Ground-state positivity for an Ising–XXZ model on a hexagon

Each site has a spin ½ with Pauli matrices X, Y, Z, and a string is a product of these. Without a trial state, bound ⟨O⟩ from below in every ground state, for
  H = 2Z₁Z₂ + 2Z₁Z₆ + 2Z₂Z₃ + 2Z₃Z₄ + 2Z₄Z₅ + 2Z₅Z₆ + X₁X₆ + Y₁Y₆ + X₄X₅ + Y₄Y₅
    O = −X₄X₅

Lower bounds are rounded down. Percentages come from the rounded numbers as printed.

No operator A can lower a ground state's energy E₀, so ⟨A†[H, A]⟩ = ⟨A†(H − E₀)A⟩ ≥ 0. Write Re for the Hermitian part. Squares have nonnegative means in any state. Take
  A₁ = Y₄ − iZ₄X₅ + iX₄Z₅ − Y₅
    [H, A₁] = −4iZ₃X₄ − 4Z₃Y₄Z₅ − 6iX₄Z₅ + 6Y₅ − 6Y₄ + 6iZ₄X₅ + 4Z₄Y₅Z₆ + 4iX₅Z₆
    Re(A₁†[H, A₁]) = −24 − 24Z₄Z₅ + 24Y₄Y₅ − 24X₄X₅ − 8Z₃Z₄ − 8Z₅Z₆ − 8Z₃Z₅ − 8Z₄Z₆
  A₂ = Z₃Y₄X₅ + 4iZ₃Z₅ − Z₃X₄Y₅
    [H, A₂] = −4iX₄X₅ − 4iY₄Y₅ + 8Z₃X₄Y₅ + 4iZ₃Z₄ − 8Z₃Y₄X₅ + 4iZ₃Y₄Y₅Z₆ + 4iZ₃X₄X₅Z₆ − 4iZ₃Z₅
    Re(A₂†[H, A₂]) = −32 − 8Z₃Z₄ + 8Z₃Z₅ + 32Z₄Z₅ − 40X₄X₅ − 8Z₅Z₆ + 8Z₄Z₆ − 40Y₄Y₅
  A₃ = 7Z₄ + 2iY₄X₅ + 4Z₃ + 2Z₅ + 4Z₄Z₅Z₆
    A₃†A₃ = 89 + 28X₄X₅ + 56Z₃Z₄ + 28Z₄Z₅ + 56Z₅Z₆ − 8Y₄Y₅ + 16Z₃Z₅ + 32Z₃Z₄Z₅Z₆ + 16Z₄Z₆
Let W = 9Re(A₁†[H, A₁]) + 5Re(A₂†[H, A₂]) + 2A₃†A₃, and compare it with O term by term:
operator | coefficient in W | in 360·O
X₄X₅ | 9·(−24) + 5·(−40) + 2·28 = −360 | −360
Z₄Z₅ | 9·(−24) + 5·32 + 2·28 = 0 | 0
Y₄Y₅ | 9·24 + 5·(−40) + 2·(−8) = 0 | 0
Z₃Z₄ | 9·(−8) + 5·(−8) + 2·56 = 0 | 0
Z₅Z₆ | 9·(−8) + 5·(−8) + 2·56 = 0 | 0
Z₃Z₅ | 9·(−8) + 5·8 + 2·16 = 0 | 0
Z₄Z₆ | 9·(−8) + 5·8 + 2·16 = 0 | 0
Z₃Z₄Z₅Z₆ | 2·32 = 64 | 0
1 | 9·(−24) + 5·(−32) + 2·89 = −198 | 0
So 360·O = W + 198 − 64Z₃Z₄Z₅Z₆. As ⟨W⟩ ≥ 0 and no string's mean exceeds 1 in size, ⟨O⟩ ≥ (198 − 64)/360 = 67/180 ≥ 0.3722.

Numerically (uncertified) the least mean is 0.483, of which the bound proves 77%.